A donor in an anisotropic sheet and a parabolic channel

The masses along x and y are 1 and 0.5. In effective atomic units H = ½p_x² + p_y² + 0.0625y² − 1/r. Enclose E, the lowest level with odd parity under x → −x and even parity under y → −y, in the 2D continuum.

Bounds are rounded outwards (lower ones down, upper ones up). Gaps and percentages come from the printed numbers.

Without the attraction the spectrum starts at E₀ = 0.25, the zero-point energy of the well.

Lowering every inverse mass to 1 and dropping the harmonic term leaves a Coulomb level with n = 3/2, so E ≥ −1/(2·1·1.5²) ≥ −0.2223. From above, the trial function r e^(−λr) with n, abs(m) = 3/2, 1 has ⟨H⟩ = 0.625λ² − (2/3)λ + (5/64)/λ², and λ = 0.79 gives E ≤ −0.0114.

To prove E ≥ ε, show that H − ε has no negative eigenvalue. For a share t of the kinetic energy, write H − ε = [t(p² + λ²)/2 − 1/r] + W. The bracket is diagonal in the Sturmians, which are Coulomb functions with the common exponent λ and ⟨1/r⟩ = 1. Its entries are tλn − 1, with n = radial nodes + |m| + ½, so only the first few are negative. W is a sum of squares ‖Xψ‖². Projecting each Xψ on a few Sturmians can only lower it, and leaves a finite matrix (Bazley–Fox).

Take t = 1, λ = 0.59 and ε = −0.0491, so that W = 0.5|p_y − 0.25iy|² + 0.03125y² + 0.00005 in this sector, where |X|² means X†X. Drop the last term, which is positive. Let c₁ to c₈ be ψ's coefficients on (n, abs(m)) = (3/2, 1), (5/2, 1), (7/2, 1), (7/2, 3), (9/2, 1), (9/2, 3), (11/2, 1), (11/2, 3). The bracket is nonnegative on all others, and on these it gives
  −0.115c₁² + 0.475c₂² + 1.065c₃² + 1.065c₄² + 1.655c₅² + 1.655c₆² + 2.245c₇² + 2.245c₈².
Projected on n ≤ 7/2, the term in |p_y − 0.25iy|² adds
  0.07075(c₁ − 3.789c₂ + 5.260c₃ − 6.856c₄ − 3.025c₅ + 5.499c₆ + 0.5799c₇ − 1.253c₈)²
  + 0.003881(c₂ + 16.49c₃ + 1.069c₄ − 19.23c₅ + 30.03c₆ + 4.824c₇ − 10.42c₈)².
The term in y² adds
  0.2853(c₁ − √3 c₂ + (√6/2)c₃ − (7√10/10)c₄ − (√10/10)c₅ + (√70/10)c₆)²
  + 0.5706(c₂ − (3√2/2)c₃ + (7√30/30)c₄ + (3√30/10)c₅ − (√210/6)c₆ − (√5/5)c₇ + (√210/15)c₈)².
The sum has the diagonal 0.241, 2.92, 7.07, 6.72, 5.31, 10.8, 2.47, 3.31. Eliminating c₈ down to c₁ gives the pivots 3.31, 2.40, 7.66, 2.19, 4.54, 1.58, 0.840, 0.016. With no negative pivots, E ≥ −0.0491.

Now every square is projected on n ≤ N + 1 and abs(m) ≤ max abs(m) + 1. The upper bound is Rayleigh–Ritz's on n ≤ N, with its own λ, and both are checked in interval arithmetic.
N | max abs(m) | functions | λ | t | lower | upper | gap/binding | seconds, given λ
3/2 | 1 | 1 | 0.95 | 0.5 | −0.044 | −0.011 | 0.12 | 0.08
5/2 | 2 | 2 | 1.2 | 0.33 | −0.0369 | −0.022 | 0.053 | 0.09
7/2 | 3 | 4 | 1.2 | 0.33 | −0.0345 | −0.0295 | 0.018 | 0.07
11/2 | 5 | 9 | 1.5 | 0.22 | −0.03344 | −0.03306 | 0.0013 | 0.08
15/2 | 7 | 16 | 1.5 | 0.22 | −0.033291 | −0.033210 | 2.9e-4 | 0.07
21/2 | 10 | 30 | 2 | 0.13 | −0.0332610 | −0.0332509 | 3.6e-5 | 0.08
29/2 | 14 | 56 | 2 | 0.13 | −0.0332554 | −0.03325399 | 5.0e-6 | 0.09
41/2 | 18 | 108 | 2.5 | 0.087 | −0.03325435 | −0.03325419 | 5.6e-7 | 0.1
The binding energy obeys 0.28325419 ≤ E₀ − E ≤ 0.28325435, and relative gaps use its lower end. The earlier lower bounds fall short of the best upper one by 67% (heaviest mass) and 5.6% (the worked projection).

At N = 21/2 and ε = −0.0332610, W = 0.435p_x² + 0.935|p_y − 0.25iy|² + 0.0040625y² + 0.007011. Without the term in p_x², the bound is −0.64; without |p_y − 0.25iy|², the bound is −0.095; without y², the bound is −0.0400.

Keeping only the lowest angular momenta, at N = 21/2 and the same λ, with t searched afresh:
max abs(m) | its weight in ψ at N = 41/2 (uncertified) | lower | upper
1 | 0.98529 | −0.0347 | −0.0245
3 | 0.01367 | −0.03337 | −0.0321
5 | 9.6e-4 | −0.033270 | −0.03313
7 | 7.1e-5 | −0.0332615 | −0.033237

The best Ritz function's moments (uncertified), with the first trial's in brackets, are ⟨1/r⟩ ≈ 0.474 (0.527), ⟨x²⟩ ≈ 7.37 (6.01), ⟨y²⟩ ≈ 1.63 (2.00), ⟨p_x²⟩ ≈ 0.362 (0.468) and ⟨p_y²⟩ ≈ 0.158 (0.156).

Other levels, bounded the same way:
sector | level | lower | upper | level − E ≥ | ≤
even in x, even in y | 1 | −1.36830 | −1.36761 | −1.33505 | −1.33435

Varying the coefficient of y²:
coefficient of y² | E₀ | binding at least | at most
0.01 | 0.1 | 0.24441 | 0.24443
0.04 | 0.2 | 0.27308 | 0.27310
0.0625 | 0.25 | 0.28325 | 0.28326
0.16 | 0.4 | 0.30563 | 0.30564